Adding strictly correlated electrons to 7 sites of a simple cubic lattice

A finite lattice model has any number of electrons, at most one per site. The sites are A (1,0,0), B (0,0,1), C (1,0,1), D (4,0,0), E (5,0,0), F (4,1,0), G (5,1,0). The Coulomb pair energy 60/r is rounded to w = 60, 42, 20, 19, 18, 15, 15, 14, 12, 12 at squared distances r² = 1, 2, 9, 10, 11, 16, 17, 18, 26, 27. For 0 ≤ x ≤ 0.85 the mean occupations are ρ = A 0.45, B x, C 0.4, D 0.6, E 0.15 + x, F 0.55, G 0.35. A plan is a mixture of configurations (lists of occupied sites) with these means, and V(x) is the least mean repulsion of any plan.

The pair energies are
   B  C  D  E  F  G
A 42 60 20 15 19 15
B    60 15 12 14 12
C       19 15 18 14
D          60 60 42
E             42 60
F                60

Lower bounds. For a potential u on the sites, let c be the least of repulsion minus summed u over the 128 configurations. Averaging over a plan gives V(x) ≥ c + Σ u_i ρ_i(x), a line of slope u_B + u_E. Each u below is optimal at the stated x, and a configuration that attains c is in brackets.
1. At x = 0, u = (37, 29, 36, 78, 57, 77, 56) has c = 20 − 115 = −95 (AD) and Σuρ = 148.35 + 86x, so V ≥ 53.35 + 86x.
2. At x = 0.85, u = (91, 99, 108, 150, 147, 130, 128) has c = 164 − 487 = −323 (ABDE) and Σuρ = 312.5 + 246x, so V ≥ −10.5 + 246x.
3. Lines 1 and 2 cross at x ≈ 0.40, where u = (76, 68, 75, 135, 114, 116, 95) has c = 144 − 374 = −230 (ABEF) and Σuρ = 259.35 + 182x, so V ≥ 29.35 + 182x.
4. Lines 1 and 3 cross at x = 0.25, where u = (76, 68, 75, 107, 86, 88, 67) has c = 77 − 251 = −174 (ABD) and Σuρ = 213.15 + 154x, so V ≥ 39.15 + 154x.
5. Lines 2 and 3 cross at x ≈ 0.62, where u = (79, 87, 96, 138, 135, 118, 116) has c = 164 − 439 = −275 (ABDE) and Σuρ = 282.5 + 222x, so V ≥ 7.5 + 222x.
6. Lines 1 and 4 cross at x ≈ 0.21, where u = (65, 57, 64, 79, 58, 77, 56) has c = 77 − 201 = −124 (ABD) and Σuρ = 172.9 + 115x, so V ≥ 48.9 + 115x.
7. Lines 3 and 5 cross at x ≈ 0.55, where u = (78, 68, 77, 137, 135, 118, 116) has c = 144 − 399 = −255 (ABEF) and Σuρ = 273.85 + 203x, so V ≥ 18.85 + 203x.
8. Lines 1 and 6 cross at x ≈ 0.15, where u = (64, 56, 63, 78, 57, 77, 56) has c = 75 − 197 = −122 (ABF) and Σuρ = 171.3 + 113x, so V ≥ 49.3 + 113x.
9. Lines 5 and 7 cross at x ≈ 0.60, where u = (79, 69, 78, 138, 135, 118, 116) has c = 164 − 421 = −257 (ABDE) and Σuρ = 275.3 + 204x, so V ≥ 18.3 + 204x.

Upper bounds. At both ends, and wherever the highest line changes, a plan attains it:
x = 0: 0.35 CDG + 0.25 AF + 0.15 AEF + 0.15 DF + 0.05 AD + 0.05 CD costs 0.35·75 + 0.25·19 + 0.15·76 + 0.15·60 + 0.05·20 + 0.05·19 = 53.35.
Lines 1 and 8, x = 4.05/27 = 0.15: 0.35 CDG + 0.3 AEF + 0.15 BDF + 0.1 AF + 0.05 AD + 0.05 CD costs 0.35·75 + 0.3·76 + 0.15·89 + 0.1·19 + 0.05·20 + 0.05·19 = 66.25.
Lines 8 and 6, x = 0.4/2 = 0.2: 0.35 AEF + 0.35 CDG + 0.15 BDF + 0.05 ABF + 0.05 AD + 0.05 CD costs 0.35·76 + 0.35·75 + 0.15·89 + 0.05·75 + 0.05·20 + 0.05·19 = 71.9.
Lines 6 and 4, x = 9.75/39 = 0.25: 0.35 AEF + 0.35 CDG + 0.15 BDF + 0.1 ABD + 0.05 CEF costs 0.35·76 + 0.35·75 + 0.15·89 + 0.1·77 + 0.05·75 = 77.65.
Lines 4 and 3, x = 9.8/28 = 0.35: 0.35 CDG + 0.2 ABEF + 0.15 AEF + 0.15 BDF + 0.1 ADE + 0.05 CEF costs 0.35·75 + 0.2·144 + 0.15·76 + 0.15·89 + 0.1·95 + 0.05·75 = 93.05.
Lines 3 and 7, x = 10.5/21 = 0.5: 0.35 ABEF + 0.35 CDG + 0.15 BDEF + 0.1 ADE + 0.05 CEF costs 0.35·144 + 0.35·75 + 0.15·203 + 0.1·95 + 0.05·75 = 120.35.
Lines 7 and 9, x = 0.55: 0.4 ABEF + 0.3 CDG + 0.15 BDEF + 0.05 ADE + 0.05 CDE + 0.05 CDEG costs 0.4·144 + 0.3·75 + 0.15·203 + 0.05·95 + 0.05·94 + 0.05·210 = 130.5.
Lines 9 and 5, x = 10.8/18 = 0.6: 0.4 ABEF + 0.25 CDG + 0.15 BDEF + 0.1 CDEG + 0.05 ABDE + 0.05 CDE costs 0.4·144 + 0.25·75 + 0.15·203 + 0.1·210 + 0.05·164 + 0.05·94 = 140.7.
Lines 5 and 2, x = 18/24 = 0.75: 0.4 ABEF + 0.25 CDEG + 0.15 BDEF + 0.1 BCDG + 0.05 ABDE + 0.05 BCDE costs 0.4·144 + 0.25·210 + 0.15·203 + 0.1·162 + 0.05·164 + 0.05·181 = 174.
x = 0.85: 0.4 ABEF + 0.2 BCDEG + 0.15 BDEF + 0.15 CDEG + 0.05 ABDE + 0.05 BCDE costs 0.4·144 + 0.2·309 + 0.15·203 + 0.15·210 + 0.05·164 + 0.05·181 = 198.6.
Mixing neighbouring plans attains it in between, so V is exact throughout. Its greatest sag below its end-to-end chord is 20.11, and relative to that the largest gap was 71% with 2 lines, 15% with 3 or 4, 8.0% with 5, 4.8% with 6, 0.46% with 7 and 0.24% with 8.

At a kink two potentials are optimal, so their difference stops a combination of counts n from fluctuating:
x | slope | in every optimal plan
0.15 | 86 → 113 | n(ABC) = 1
0.2 | 113 → 115 | n(ABCDE) = 2
0.25 | 115 → 154 | 28n(DE) + 11n(ABCFG) = 50
0.35 | 154 → 182 | n(DEFG) = 2
0.5 | 182 → 203 | 21n(EG) + 2n(ACDF) = 25
0.55 | 203 → 204 | n(ABCD) = 2
0.6 | 204 → 222 | n(BC) = 1
0.75 | 222 → 246 | n(ABCDEFG) = 4
For any bias b between 115 and 154, V(x) − bx is least at x = 0.25. Of the slope's overall rise of 160, the kinks where the total number is sharp carry 39 at x = 0.25 (three electrons) and 24 at x = 0.75 (four electrons).